From DQ towards DQG, one inequality at a time: quartet BeAs at 4.4 Å, (7e, 8o)

The bond is stretched from 2.19 to 4.4 Å. H is the Coulomb Hamiltonian of 7 electrons in the 8 natural orbitals of a ⁴A₂ CASSCF/cc-pVDZ solution, with 15 inner orbitals (8 a₁, 1 a₂, 3 b₁, 3 b₂) kept full. This finite model is defined by its integrals in double precision, and its lower bounds say nothing about the continuum.

Orbitals (C2v labels; outer means beyond the valence shells):
1 (a₁): As 4sσ
2 (a₁): Be 2sσ
3 (a₁): As 4pσ
4 (b₁), 5 (b₂): As 4pπ
6 (a₁): Be 2pσ
7 (b₁), 8 (b₂): outer As dπ

The determinant Φ with occupations |22111000⟩ and unpaired spins up lies at −2248.7372 hartree. E is H's lowest quartet eigenvalue, in millihartree (mEh) from there, and −E will be called the correlation energy. Starting from the DQ lower bound, how much does each short violated inequality of type G buy?

Energy bounds are rounded outwards (lower ones down, upper ones up). The gaps and percentages that follow come from the printed numbers.

⟨H⟩ is linear in the one- and two-electron density matrices (the moments), so its minimum under conditions that every state obeys is a lower bound, here certified in interval arithmetic. The minimizing moments are called the optimum. With annihilators a, occupations n = a†a and their total N, ⟨B†B⟩ ≥ 0 for any linear combination B of monomials aa (D), a†a† (Q) or a†a (G). With S_z = S = 3/2, the sum rules are ⟨X(N↑ − 5)⟩ = ⟨X(N↓ − 2)⟩ = ⟨XS₊⟩ = 0 for X = 1 or a†a.

Full CI (352 ⁴A₂ functions) gives a state Ψ with the leading weights |22111000⟩ 0.930, |20111200⟩ 0.050, |12021010⟩ 0.0042, |12012001⟩ 0.0042, |12201010⟩ 0.0040, |12210001⟩ 0.0040 and occupations 1.980, 1.896, 1.000, 1.000, 1.000, 0.103, 0.010, 0.010. Ψ proves E ≤ −38.70 and is numerically exact, so a lower bound's gap to that is its own slack. DQ gives E ≥ −231.8, a gap of 499% of the correlation energy, and DQG gives E ≥ −41.36 (6.9%, in 0.8 s). Each step below finds a few monomials that expose a violation in the last optimum, imposes the condition on all their combinations (a small block of its matrix), and minimizes again. Progress is given as a share of the way from DQ to DQG. Moments are uncertified, and those of the DQ optimum include the occupations 1.903, 1.003, 1.004, 0.999, 0.999, 0.995, 0.049, 0.049.

Step 1. The optimum violates G on orbitals 2 [Be 2sσ] and 3 [As 4pσ]. For B = a†₃↑a₂↓, B†B = n₂↓(1−n₃↑) = n₂↓ − n₂↓n₃↑ has the mean 0.008 in Ψ, but −0.230 in that optimum. Then E ≥ −231.7, up by 0.1, and 0.1% of the way.

Step 2. The optimum violates G on orbitals 3 [As 4pσ] and 6 [Be 2pσ]. For B = a†₃↑a₆↓, B†B = (1−n₃↑)n₆↓ = n₆↓ − n₃↑n₆↓ has the mean 0.001 in Ψ, but −0.188 in that optimum. Then E ≥ −224.9, up by 6.8, and 3.6% of the way.

Step 3. The optimum violates G on orbitals 2 [Be 2sσ] and 3 [As 4pσ]. For B = a†₂↑a₃↓, B†B = (1−n₂↑)n₃↓ = n₃↓ − n₂↑n₃↓ has the mean 0.001 in Ψ, but −0.172 in that optimum. Then E ≥ −224.6, up by 0.3, and 3.8% of the way.

Step 4. The optimum violates G on orbitals 3 [As 4pσ] and 6 [Be 2pσ]. For B = a†₆↑a₃↓, B†B = n₃↓(1−n₆↑) = n₃↓ − n₃↓n₆↑ has the mean 0.008 in Ψ, but −0.220 in that optimum. Then E ≥ −211.3, up by 13.3, and 11% of the way.

Step 5. The optimum violates G on orbitals 2 [Be 2sσ] and 5 [As 4pπ]. For B = a†₂↑a₅↓, B†B = (1−n₂↑)n₅↓ = n₅↓ − n₂↑n₅↓ has the rounded mean 0.000 in Ψ, but −0.133 in that optimum. Then E ≥ −211.3, with no visible gain.

Step 6. The optimum violates G on orbitals 2 [Be 2sσ] and 4 [As 4pπ]. For B = a†₂↑a₄↓, B†B = (1−n₂↑)n₄↓ = n₄↓ − n₂↑n₄↓ has the rounded mean 0.000 in Ψ, but −0.267 in that optimum. Then E ≥ −202.1, up by 9.2, and 16% of the way.

Step 7. The optimum violates G on orbitals 4 [As 4pπ] and 6 [Be 2pσ]. For B = a†₆↑a₄↓, B†B = n₄↓(1−n₆↑) = n₄↓ − n₄↓n₆↑ has the mean 0.004 in Ψ, but −0.187 in that optimum. Then E ≥ −188.6, up by 13.5, and 23% of the way.

Step 8. The optimum violates G on orbitals 5 [As 4pπ] and 6 [Be 2pσ]. For B = a†₆↑a₅↓, B†B = n₅↓(1−n₆↑) = n₅↓ − n₅↓n₆↑ has the mean 0.004 in Ψ, but −0.276 in that optimum. Then E ≥ −143.8, up by 44.8, and 46% of the way.

Step 9. The optimum violates G on orbitals 1 [As 4sσ] and 2 [Be 2sσ]. For B = a†₁↑a₂↓, B†B = (1−n₁↑)n₂↓ = n₂↓ − n₁↑n₂↓ has the mean 0.001 in Ψ, but −0.216 in that optimum. Then E ≥ −143.6, up by 0.2, and 46% of the way.

Step 10. The optimum violates G on orbitals 1 [As 4sσ] and 6 [Be 2pσ]. For B = a†₁↑a₆↓, B†B = (1−n₁↑)n₆↓ = n₆↓ − n₁↑n₆↓ has the rounded mean 0.000 in Ψ, but −0.204 in that optimum. Then E ≥ −136.0, up by 7.6, and 50% of the way.

Some later steps, taken in the same way:
step | type | the block's lowest eigenvalue | E ≥ | of the way | gap over −E
15 | G | −0.10 | −85.2 | 77% | 120%
20 | G | −0.051 | −79.1 | 80% | 104%
30 | G | −0.019 | −75.4 | 82% | 95%
40 | G | −0.015 | −72.8 | 83% | 88%

At step 10, withdrawing the block of step 1, 2, 3, 4, 5, 6, 7, 8, 9 or 10 would cost 2.0, 1.2, 40.3, 39.9, 49.8, 49.8, 49.6, 49.6, 7.8 or 7.6 mEh. After step 40, the whole matrix still has an eigenvalue of −0.23 in G.